Sum-rule bounds on the frontier π polarizability of p-cresol

p-Cresol, C₇H₈O, has the SMILES Cc1ccc(O)cc1, whose order numbers its heavy atoms. Its heavy atoms are held planar, with these (x, y, z) in Å and their images under x → −x: C1 (0, −0.09, 2.49), C2 (0, −0.07, 0.98), C3 (0, 1.14, 0.28), C4 (0, 1.18, −1.12), C5 (0, −0.02, −1.84), O6 (0, −0.06, −3.21), C7 (0, −1.24, −1.16), C8 (0, −1.25, 0.23), H on C1 (−0.88, 0.42, 2.91), H on C1 (0, −1.12, 2.88), H on O6 (0, 0.85, −3.55). The other hydrogens lie on the outer bisectors, with C–H = 1.09 Å. π means odd in x. Ĥ is the Coulomb Hamiltonian of 8 of its 10 valence π electrons (50 electrons in all are frozen) in 8 orbitals: π₂² π₃² π₄² π₅² of Hartree–Fock (RHF) in 6-31G, and the 4 virtual π combinations closest to the STO-3G space. Its rounded integrals define a finite-basis problem, not the continuum one. Energies are in Eh, with totals counted from E(RHF) = −344.463 Eh. The Fock levels are π₂ −0.567 (40% on C1), π₃ −0.467 (20% on O6), π₄ −0.341, π₅ −0.305 (28% on C2), π₆ 0.229 (27% on C3), π₇ 0.234 (33% on C5), π₈ 0.450 and π₉ 0.677. Percentages are uncertified weights of orbitals on atoms and, below, of vectors in excitations i → a of the RHF determinant (only the largest are listed).

ψ is the lowest of 1764 ¹A′ states (in Cs). An excited state n, at ω above it, has strength s = |⟨n|Z|ψ⟩|², where Z sums the electrons' coordinates. Bound α_zz = 2Σs/ω, and likewise α_yy, in atomic units, from the sums m_k = Σsωᵏ, which are expectation values in ψ, and a sharp floor under ω. Bounds are rounded outwards. Widths are taken from the printed bounds; other table entries, intermediate steps and diagnostics use unrounded values.

Z takes ψ into 1763 excited ¹A′ states, as 48% π₅ → π₇ and 33% π₄ → π₆. The lowest (46% π₅ → π₆) has ω ≥ Δ = 0.241. Both ψ and Δ come from an untimed diagonalization, and are then verified. The sums are m₀ = 6.28638, m₁ = 2.88961, m₂ = 1.52087 and m₃ = 1.02113. Putting every ω at Δ gives Unsöld's α_zz ≤ 2m₀/Δ = 12.573/0.241 ≈ 52.2. The mean is a₁ = m₁/m₀ = 0.45966, so by convexity α_zz ≥ 12.573/0.45966 ≈ 27.3. With the variance b₁² = m₂/m₀ − a₁² ≈ 0.03064, the worst case is a 2×2 matrix with elements a₁, b₁ and a* that has one level at Δ. That needs a* = 0.241 + 0.03064/(0.45966 − 0.241) ≈ 0.3811, so α_zz ≤ 12.573/(0.45966 − 0.03064/0.3811) ≈ 33.2. From m₃ the true element is a₂ ≈ 1.212, and 12.573/(0.45966 − 0.03064/1.212) ≈ 28.94 is a lower bound again. In general the sums through m_2k fix k Lanczos steps, and α_zz = 2m₀/(a₁ − b₁²/(a₂ − b₂²/…)). As the derivatives of 1/ω alternate in sign, this is too low when cut off after a_k (Gauss), and too high when closed by the a* that puts a pole at Δ (Radau):
k | a_k | b_k | a* | α_zz ≥ | ≤ | width/middle
1 | 0.4597 | 0.1750 | 0.3811 | 27.3 | 33.2 | 20%
2 | 1.212 | 0.4364 | 0.4702 | 28.94 | 29.82 | 3.0%
3 | 1.501 | 0.4810 | 0.4654 | 29.14 | 29.26 | 0.41%
4 | 1.559 | 0.7828 | 0.8014 | 29.166 | 29.198 | 0.11%
5 | 1.856 | 0.8028 | 0.8524 | 29.1747 | 29.1837 | 0.031%
6 | 1.890 | 0.9753 | 1.158 | 29.1772 | 29.1806 | 0.012%

The 6 steps take 20 ms. At k = 2, Gauss puts the rounded strengths 5.993 at 0.421 and 0.293 at 1.251, and Radau 0.765 at 0.241, 5.359 at 0.461 and 0.162 at 1.440. The uncertified spectrum's main lines are 0.738 at 0.365 (68% π₅ → π₇), 4.23 at 0.417 (67% π₄ → π₆) and 0.549 at 0.421 (43% π₄ → π₇). Radau's pole at Δ gives 21% of its bound, but the real level only 0.047% of α_zz. The upper side has 73% of the unrounded slack. The oscillator strengths sum to 2m₁ = 5.78, against 8 active electrons.

Y takes ψ into 1763 excited ¹A′ states, as 41% π₅ → π₆, 37% π₄ → π₇ and 7.1% π₂ → π₉. The lowest (46% π₅ → π₆) has ω ≥ Δ = 0.241. Here m₀ = 4.956, so α_yy ≤ 9.912/0.241 ≈ 41.2, and then:
k | a_k | b_k | a* | α_yy ≥ | ≤ | width/middle
1 | 0.4944 | 0.1847 | 0.3756 | 20.0 | 24.6 | 21%
2 | 0.9028 | 0.2049 | 0.3207 | 21.70 | 22.02 | 1.5%
3 | 1.332 | 0.5957 | 0.5918 | 21.771 | 21.829 | 0.27%

By each table's last row, the difference α_zz − α_yy lies in [7.3482, 7.4096], and its sign is settled at k = 1. At a frequency ν < 0.241, 2/ω becomes 1/(ω − ν) + 1/(ω + ν). At k = 6, the ν² coefficient of α_zz lies in [169.45, 170.00], and α_zz(ν) in:
ν | k = 1 | k = 2 | k = 6
0.072 | [28.0, 35.4] | [29.8, 31.1] | [30.0839, 30.0909]
0.14 | [30.1, 44.3] | [32.4, 35.5] | [32.943, 32.976]
0.22 | [35.4, 137.1] | [39.6, 68.5] | [40.77, 41.47]

Changing C1–C2 from 1.51 Å (moving its two sides rigidly), with new orbitals:
C1–C2 | Δ | m₀ | a₁ | b₁ | α_zz at k = 1 | at k = 6
1.30 Å | 0.238 | 6.655 | 0.4412 | 0.181 | [30.1, 37.1] | [32.107, 32.123]
1.70 Å | 0.241 | 5.967 | 0.4567 | 0.144 | [26.1, 30.3] | [27.5130, 27.5148]
1.80 Å | 0.240 | 5.874 | 0.4582 | 0.143 | [25.6, 29.6] | [26.9911, 26.9925]

So α_zz falls at each step from 1.30 Å to 1.80 Å.